Error bounds on the occupation of 14a′ in SiH₂Cl

SiH₂Cl has the mirror plane yz, with z pointing from Si to Cl and the SiH₂ bisector tilted by ω from −z towards +y. It has Si–H = 1.50 Å, Si–Cl = 2.08 Å, ∠HSiH = 110° and ω = 55°. Ĥ is the Coulomb Hamiltonian of 9 electrons (24 more are frozen) in 8 orbitals: 3a″² 11a′² 12a′² 4a″² 13a′¹ of Hartree–Fock (ROHF) in cc-pVDZ, and the 3 virtual combinations closest to the STO-3G space. Its rounded integrals define a finite-basis problem, not the continuum one. Energies are in mEh, with totals counted from E(ROHF) = −749.602 Eh. The spin-averaged Fock levels are 3a″ −526 (41% on H), 11a′ −525 (62% on Cl), 12a′ −477 (95% on Cl), 4a″ −450 (70% on Cl), 13a′ −153 (88% on Si), 14a′ 296 (71% on Si), 15a′ 432 (57% on Si) and 5a″ 457 (63% on Si). Percentages are uncertified weights of orbitals on sets of like atoms and, below, of vectors in excitations i → a of the ROHF determinant (only the largest are listed).

ψ is the lowest of 1182 ²A′ states (in Cs), and A is the occupation of 14a′, the number of electrons in that orbital. Operators are projected on these states. Enclose ⟨A⟩ in ψ from the means E, a and standard deviations σ, Δ of Ĥ, A in trial states φ: configuration interaction truncated by excitation rank. A sharp floor under the second level may be used. Bounds are rounded outwards. Widths are taken from the printed bounds; other table entries, intermediate steps and diagnostics use unrounded values.

As an exception, ratios quoted in the text come from the printed numbers. Bounds on sin θ are rounded up, and the worst-case cos θ down.

The one-electron matrix of A has the rounded eigenvalues 0 (×7), 1. Filling the unrounded ones from either end with 5 up spins and 4 down spins gives A₋ = 0 ≤ A ≤ A₊ = 2. The determinant is an eigenstate of A, with Δ = 0, and its σ² = 157² is 14% 11a′² → 14a′², 11% 3a″² → 5a″² and 9.7% 3a″ 11a′ → 15a′ 5a″. The second ²A′ level (87% 12a′ → 13a′), rounded down, is β = 243. A verified Cholesky factorization of Ĥ − β plus a rank-one term proves that only ψ lies below it (this step needs the whole matrix, and is not timed below).

Write ψ = φ cos θ + χ sin θ, with χ ⊥ φ. Any admixture of levels above β adds to the spread of φ's energy, so (Temple, Eckart) tan θ ≤ σ/(β − E), which for CIS is 156.6/(243 + 0.1): at worst, sin θ = 0.5416 and cos θ = 0.8406. If B ⪰ 0 has mean b in φ, Cauchy–Schwarz gives ⟨B⟩ ≥ ⟨ψ|B|φ⟩²/b ≥ (b cos θ − Δ sin θ)²/b for a positive bracket (Weinhold). Here a = 0.0002 and Δ = 0.01521. For B = A the bracket is 0.0002×0.8406 − 0.01521×0.5416 = −0.008, which adds nothing to A₋. For B = 2 − A the bracket is 2.000×0.8406 − 0.01521×0.5416 = 1.673, so ⟨A⟩ ≤ 2 − 1.673²/2.000 ≈ 0.61.

The same steps for each trial state, with the milliseconds taken to find it, give:
φ | dimension | ms | E | σ | a | Δ | sin θ ≤ | lower | upper
ROHF | 1 | <0.1 | 0.0 | 157 | 0.000 | 0 | 0.543 | A₋ | 0.59
CIS | 17 | 0.2 | −0.1 | 157 | 0.0002 | 0.0152 | 0.542 | A₋ | 0.61
CISD | 141 | 1 | −19.9 | 29.3 | 0.009 | 0.124 | 0.111 | A₋ | 0.061
CISDT | 495 | 10 | −20.2 | 18.0 | 0.010 | 0.128 | 0.0682 | A₋ | 0.037
CISDTQ | 922 | 66 | −20.3 | 2.61 | 0.0100 | 0.129 | 0.00993 | 0.0076 | 0.0128
CISDTQ5 | 1138 | 130 | −20.3 | 0.260 | 0.01004 | 0.129 | 0.000988 | 0.00978 | 0.01030
CISDTQ56 | 1180 | 140 | −20.3 | 0.0438 | 0.010041 | 0.129 | 0.000167 | 0.009997 | 0.010084

The width at CISDTQ56 is 0.87% of 0.0100, the distance from ROHF's 0 to the uncertified true 0.0100.

Diagonalization (uncertified) gives E₀ = −20.29 and ⟨A⟩ = 0.0100406, and locates the slack. For some of the trial states, the table compares the bound on sin θ that an exact E₀ would allow with the true value, and then shows what the error χ is made of and how much it changes ⟨A⟩:
φ | E − E₀ | Eckart's √((E − E₀)/(β − E₀)) | true sin θ | χ | cosine of χ and (A − a)φ | linear term, sin 2θ ⟨χ, Aφ⟩ | ⟨A⟩ − a
CIS | 20 | 0.28 | 0.13 | 96% doubles | 0.0019 | 7.6×10⁻⁶ | 0.0098
CISD | 0.41 | 0.040 | 0.015 | 69% triples | 0.14 | 0.00051 | 0.00078
CISDT | 0.13 | 0.023 | 0.0075 | 97% quadruples | 0.083 | 0.00016 | 0.00023
CISDTQ | 0.0021 | 0.0029 | 0.00081 | 97% 5-fold excitations | 0.023 | 4.8×10⁻⁶ | 5.9×10⁻⁶
CISDTQ5 | 1.6×10⁻⁵ | 0.00025 | 6.0×10⁻⁵ | 97% 6-fold excitations | 0.0016 | 2.6×10⁻⁸ | 3.3×10⁻⁸

At CISD, the bound on sin θ is 7.4 times the truth: it allows for an error only 263 above E₀, while the root-mean-square excitation is 1960. For CISD, (A − a)φ is 97% doubles and χ mainly triples, and taking the two as parallel overstates the linear term 7.1-fold.

With CISDTQ56's sin θ ≤ 0.000167, other observables are bounded too:
observable | range | ROHF | a | Δ | lower | upper
dipole moment μ_y, Σqy over all charges q, about the centre of nuclear charge (in D) | [−11.6, 9.9] | −0.1332 | −0.1285 | 2.65 | −0.1294 | −0.1276
spatial extent, Σr² over the 9 active electrons, about the centre of nuclear charge (in a₀²) | [69.6, 121.1] | 94.9939 | 95.0143 | 7.31 | 95.0118 | 95.0167

Varying Si–Cl, with new orbitals, CISDTQ56 gives:
Si–Cl | β − E | σ | sin θ ≤ | range | a | Δ | lower | upper
1.80 Å | 319 | 0.0609 | 0.000191 | [0, 2] | 0.006276 | 0.0945 | 0.006239 | 0.006312
2.08 Å | 263 | 0.0438 | 0.000167 | [0, 2] | 0.010041 | 0.129 | 0.009997 | 0.010084
2.40 Å | 196 | 0.0196 | 0.000101 | [0, 2] | 0.019923 | 0.186 | 0.019885 | 0.019961
2.80 Å | 126 | 0.00532 | 4.21×10⁻⁵ | [0, 2] | 0.035183 | 0.243 | 0.035162 | 0.035203
3.30 Å | 71 | 0.00105 | 1.49×10⁻⁵ | [0, 2] | 0.052518 | 0.281 | 0.052509 | 0.052527

So ⟨A⟩ rises at each step from 1.80 Å to 3.30 Å.